Moments of a positive wave function for a sextic potential in four dimensions

(a) A particle in four dimensions has H = −∇² + V with V = 4r⁶ + 8r⁴ + 10r² (ħ²/2m = 1). E₀ is its lowest energy. Enclose E₀ by the method of Handy and Bessis, with no trial state.
(b) E₀ is its lowest energy with angular momentum ℓ = 1. The rest is as in (a).
(c) E₀ is its lowest energy with angular momentum ℓ = 2. The rest is as in (a).

Bounds are rounded outwards (lower ones down, upper ones up). Gaps and percentages come from the rounded numbers as printed.

(a) The ground state has no node, so work among radial states. Here ∇²ψ = ψ″ + 3ψ′/r, with weight r³.

The lowest eigenfunction ψ is positive, so μₙ = (r²ⁿ e^(−r⁴/2 − r²), ψ) are moments of a positive measure; set μ₀ = 1. Moving H onto the test function gives Eμₙ = (H(r²ⁿ e^(−r⁴/2 − r²)), ψ), which fixes each next moment.

Eμ₀ = 8μ₀ + 18μ₁ gives μ₁ = (E − 8)/18. Now μ₁ ≥ 0, that is E ≥ 8.

Eμ₁ = −8μ₀ + 16μ₁ + 26μ₂ gives μ₂ = (E² − 24E + 272)/468. By Cauchy–Schwarz, μ₀μ₂ − μ₁² ≥ 0, that is −E² − 2E + 404 ≥ 0. Its real zeros are near −21.1 and 19.125. It is negative for E ≥ 19.2, so E₀ < 19.2.

Eμ₂ = −24μ₁ + 24μ₂ + 34μ₃ gives μ₃ = (E³ − 48E² + 1472E − 11520)/15912. By Cauchy–Schwarz, μ₁μ₃ − μ₂² ≥ 0, that is −E⁴ + 22E³ + 1272E² − 20224E − 14912 ≥ 0. Its real zeros are near −33.5, −0.706, 15.429 and 40.8. It is negative on [8, 15.4], so E₀ > 15.4.

So 15.4 ≤ E₀ ≤ 19.2, a gap of 23% of the zero-point energy. Numerically (uncertified) E₀ ≈ 16.58. On the same scale the lower bounds 8.0 and 15.4 miss it by 52% and 7.1%, and the upper by 16%.

(b) Writing ψ = rYf(r), with Y a spherical harmonic, makes f a radial function in 6 dimensions, with ∇²f = f″ + 5f′/r and weight r⁵.

The lowest eigenfunction f is positive, so μₙ = (r²ⁿ e^(−r⁴/2 − r²), f) are moments of a positive measure; set μ₀ = 1. Moving H onto the test function gives Eμₙ = (H(r²ⁿ e^(−r⁴/2 − r²)), f), which fixes each next moment.

Eμ₀ = 12μ₀ + 22μ₁ gives μ₁ = (E − 12)/22. Now μ₁ ≥ 0, that is E ≥ 12.

Eμ₁ = −12μ₀ + 20μ₁ + 30μ₂ gives μ₂ = (E² − 32E + 504)/660. By Cauchy–Schwarz, μ₀μ₂ − μ₁² ≥ 0, that is −E² + 2E + 846 ≥ 0. Its real zeros are near −28.1 and 30.103. It is negative for E ≥ 30.2, so E₀ < 30.2.

Eμ₂ = −32μ₁ + 28μ₂ + 38μ₃ gives μ₃ = (E³ − 60E² + 2360E − 25632)/25080. By Cauchy–Schwarz, μ₁μ₃ − μ₂² ≥ 0, that is −E⁴ + 34E³ + 1898E² − 49104E − 53136 ≥ 0. Its real zeros are near −40.9, −1.04, 24.003 and 52.0. It is negative on [12, 24], so E₀ > 24.

So 24.0 ≤ E₀ ≤ 30.2, a gap of 23% of the height above the bottom of the well. Numerically (uncertified) E₀ ≈ 26.41. On the same scale the lower bounds 12.0 and 24.0 miss it by 55% and 9.1%, and the upper by 14%.

(c) Writing ψ = r²Yf(r), with Y a spherical harmonic, makes f a radial function in 8 dimensions, with ∇²f = f″ + 7f′/r and weight r⁷.

Eμ₀ = 16μ₀ + 26μ₁ gives μ₁ = (E − 16)/26. Now μ₁ ≥ 0, that is E ≥ 16.

Eμ₁ = −16μ₀ + 24μ₁ + 34μ₂ gives μ₂ = (E² − 40E + 800)/884. By Cauchy–Schwarz, μ₀μ₂ − μ₁² ≥ 0, that is −E² + 6E + 1512 ≥ 0. Its real zeros are near −36.0 and 42.000. It is negative for E ≥ 42.1, so E₀ < 42.1.

Eμ₂ = −40μ₁ + 32μ₂ + 42μ₃ gives μ₃ = (E³ − 72E² + 3440E − 47360)/37128. By Cauchy–Schwarz, μ₁μ₃ − μ₂² ≥ 0, that is −E⁴ + 46E³ + 2716E² − 99200E − 139520 ≥ 0. Its real zeros are near −49.1, −1.36, 32.864 and 63.6. It is negative on [16, 32.8], so E₀ > 32.8.

So 32.8 ≤ E₀ ≤ 42.1, a gap of 25% of the height above the bottom of the well. Numerically (uncertified) E₀ ≈ 37.09. On the same scale the lower bounds 16.0 and 32.8 miss it by 57% and 12%, and the upper by 14%.